The third [3,1]S° level of four electrons on a many-valley donor of charge 6, by projecting the repulsion

In an isotropic effective-mass model, four electrons with spin and valley labels are bound to a fixed charge Z = 6. In the continuum and in effective hartree, H = Σᵢ(pᵢ²/2 − 6/rᵢ) + Σᵢ<ⱼ 1/rᵢⱼ. The sector [3,1]S° has an orbital function of Young symmetry [3,1] (three electrons can share an orbital, but not four), L = 0 and odd parity, with multiplets at E₁ ≤ E₂ ≤ …. Enclose E₃.

Bounds and ranges are rounded outwards (lower ends down, upper ends up), with the blocks' levels rounded down. The shares kept and each step's gap come from the printed numbers.

Without repulsion the orbitals lie at −18/n², and [3,1]S° begins with 1s2p²3p at −29; 1s2p²4p at −28.125; 1s2p²5p at −27.72; 1s2p²6p at −27.5. So E₃ ≥ −27.72. As Z → ∞ the third level becomes 1s2p²5p. The hydrogenic Slater integrals of 1s2p²5p, in units of Z, are F⁰ = 59/243, G¹ = 112/2187 for 1s2p; F⁰ = 0.03949, G¹ = 0.002787 for 1s5p; F⁰ = 93/512, F² = 45/512 for 2p²; F⁰ = 0.03648, F² = 0.004795, G⁰ = 0.001446, G² = 0.001906 for 2p5p.

For a projector P on pair functions, Cauchy–Schwarz gives 1/r₁₂ ≥ P(P r₁₂ P)⁻¹P (Bazley). With a single function this replaces ⟨1/r₁₂⟩ by 1/⟨r₁₂⟩. At Z = 6 the six pairs of 1s2p²5p [3,1]S° are:
pair | number | ⟨1/r₁₂⟩ | ⟨r₁₂⟩ | share kept
1s2p [1,1]P° | 1/2 | F⁰ − G¹/3 = 1.354 | 0.8969 | 82%
1s2p [2]P° | 3/2 | F⁰ + G¹/3 = 1.559 | 0.8514 | 75%
1s5p [2]P° | 1 | F⁰ + G¹/3 = 0.2425 | 6.089 | 68%
2p² [1,1]Pᵉ | 1 | F⁰ − F²/5 = 0.9844 | 1.203 | 84%
2p5p [1,1]Pᵉ | 1/2 | F⁰ − F²/5 + G⁰ − G²/5 = 0.2195 | 6.154 | 74%
2p5p [2]Pᵉ | 3/2 | F⁰ − F²/5 − G⁰ + G²/5 = 0.2067 | 6.159 | 79%
Summed over pairs, that keeps 3.64 of a repulsion of 4.66.

Let P cover all pairs from 1s, 2p–5p, so that an electron outside this set feels no repulsion. Lower all omitted orbitals of each l to the first of them, written for instance ≥3d (Fox). This comparison Hamiltonian splits into blocks. The inner block, with all four in the set, has 24 states, starting at −24.438, −24.110 and −23.712. The others have infinitely degenerate levels. Here are the lowest few, one for each symmetry of the core, which is named by its largest component:
1s2p [1,1]P° + ≥3d, ≥3d: −21.338 − 18/9 − 18/9 ≥ −25.338
1s2p [2]P° + ≥3d, ≥3d: −21.264 − 18/9 − 18/9 ≥ −25.264
1s2p² [2,1]Pᵉ + ≥6p: −23.767 − 18/36 ≥ −24.267
1s + ≥3d, ≥3d, ≥4f: −18.000 − 18/9 − 18/9 − 18/16 ≥ −23.125
The first undercuts −23.712, so E₃ ≥ −25.338.

Next we add hydrogenic shells or compact orbitals r^(l+j) exp(−4.8r), j = 0, 1, …, whose one-electron levels are also replaced by lower bounds. Compact (1,1) means one s and one p in all. At each step E₃ lies above the lesser of the two block columns, and below full CI in the same orbitals, all verified in interval arithmetic. Gaps are relative to 4.048, the best CI energy's rise above −27.72, and times leave out the integrals and the other moves.
step | added | states | inner block's third level | lowest other block | CI | gap | seconds | other moves tried, and their gaps
1 | 1s, 2p–5p | 24 | −23.712 | [1,1]P° + ≥3d, ≥3d at −25.338 | −22.809 | 62% | 0.08 | –
2 | 6p–7p, 3d | 318 | −23.958 | [2,1]Pᵉ + ≥8p at −24.030 | −23.606 | 10% | 0.2 | –
3 | compact (1,1) | 658 | −23.837 | [2,1]Pᵉ + ≥8p at −23.909 | −23.649 | 6.4% | 0.2 | 8p–9p: 8.5%
4 | compact (2,2,1) | 1896 | −23.732 | [2,1]Pᵉ + ≥8p at −23.807 | −23.667 | 3.5% | 0.4 | 8p–9p: 4.6%
5 | 8p–9p | 3600 | −23.731 | [2,1]Pᵉ + ≥10p at −23.705 | −23.667 | 1.6% | 1.3 | –
6 | compact (3,3,2,1) | 8710 | −23.709 | [2,1]Pᵉ + ≥10p at −23.683 | −23.670 | 0.96% | 2.3 | 10p: 1.6%; 4d: 1.5%
7 | compact (5,4,3,2) | 19540 | −23.700 | [2,1]Pᵉ + ≥10p at −23.674 | −23.671 | 0.72% | 5.6 | 10p: 0.96%; 4d: 0.91%
8 | compact (7,6,5,4,3) | 90452 | −23.690 | [2,1]Pᵉ + ≥10p at −23.665 | −23.672 | 0.44% | 57 | 10p: 0.72%; 4d: 0.69%
Step 2 moves the limiting block's ≥3d to ≥4d for two electrons, worth 18(1/9 − 1/16 + 1/9 − 1/16) = 1.75, and the bound, now set by [2,1]Pᵉ + ≥8p, gains 1.308. Step 5 moves the limiting block's ≥8p to ≥10p, worth 18(1/64 − 1/100) = 0.101, and the bound, now set by the inner block, gains 0.076. Thus −23.690 ≤ E₃ ≤ −23.672, from step 8.

These diagnostics are uncertified, and use unrounded values. The last CI state's repulsion of 3.44 comes mainly from the pair symmetries below. The fourth column is the share that the projection misses in each step's own CI state. The last is how far the third inner level, whichever state that then is, falls if this symmetry's repulsion is dropped.
symmetry | pairs | repulsion | missed at steps 1–8 | fall
[2]P° | 2.50 | 1.88 | 21%, 11%, 4.6%, 2.1%, 2.1%, 1.5%, 1.1%, 0.71% | 2.11
[1,1]Pᵉ | 1.50 | 0.802 | 11%, 4.6%, 4.0%, 1.3%, 1.3%, 0.44%, 0.36%, 0.16% | 0.848
[1,1]P° | 0.50 | 0.570 | 7.9%, 8.5%, 2.6%, 0.79%, 0.79%, 0.44%, 0.27%, 0.13% | 0.697
[2]Pᵉ | 1.50 | 0.178 | 15%, 1.1%, 1.0%, 0.63%, 0.64%, 0.52%, 0.46%, 0.33% | 0.209
In all 0.016 is missed, 84% of it in [2]P° pairs, against a last gap of 0.018. Traces aside, the CI state (in brackets, the inner block's) has 1.000 (1.000) s, 2.997 (2.997) p and 0.003 (0.003) d electrons, and in unscreened orbitals it includes 58% (59%) 1s2p²6p, 17% (17%) 1s2p²7p, 9.3% (9.2%) 1s2p3p6p and 5.3% (5.4%) 1s2p²4p.

Only a core of unnatural parity couples with a free electron to S°. The [3,1]S° continuum starts at the lowest [2,1]Pᵉ level of three electrons, which a separate calculation puts in [−23.470, −23.469]. So E₃ is bound by 0.202 to 0.221. Step 8's other eigenvalues put E₁ in [−24.120, −24.102] and E₂ in [−23.818, −23.799]. With the inner block's next level in place of its third, the lower bound on E₄ first clears −23.672 at step 8, with −23.665, which proves E₄ − E₃ ≥ 0.007.

Beyond first order, Δ = E₃ + (77/100)Z² − 0.77712Z lies in [−0.633, −0.614]. Projection and CI at other charges give:
Z = 4 (1s, 2p–12p, 3d–4d, 4f + 14 compact): E₃ in [−9.857, −9.825], Δ in [−0.646, −0.613]
Z = 10 (1s, 2p–7p, 3d + 25 compact): E₃ in [−69.887, −69.844], Δ in [−0.659, −0.615]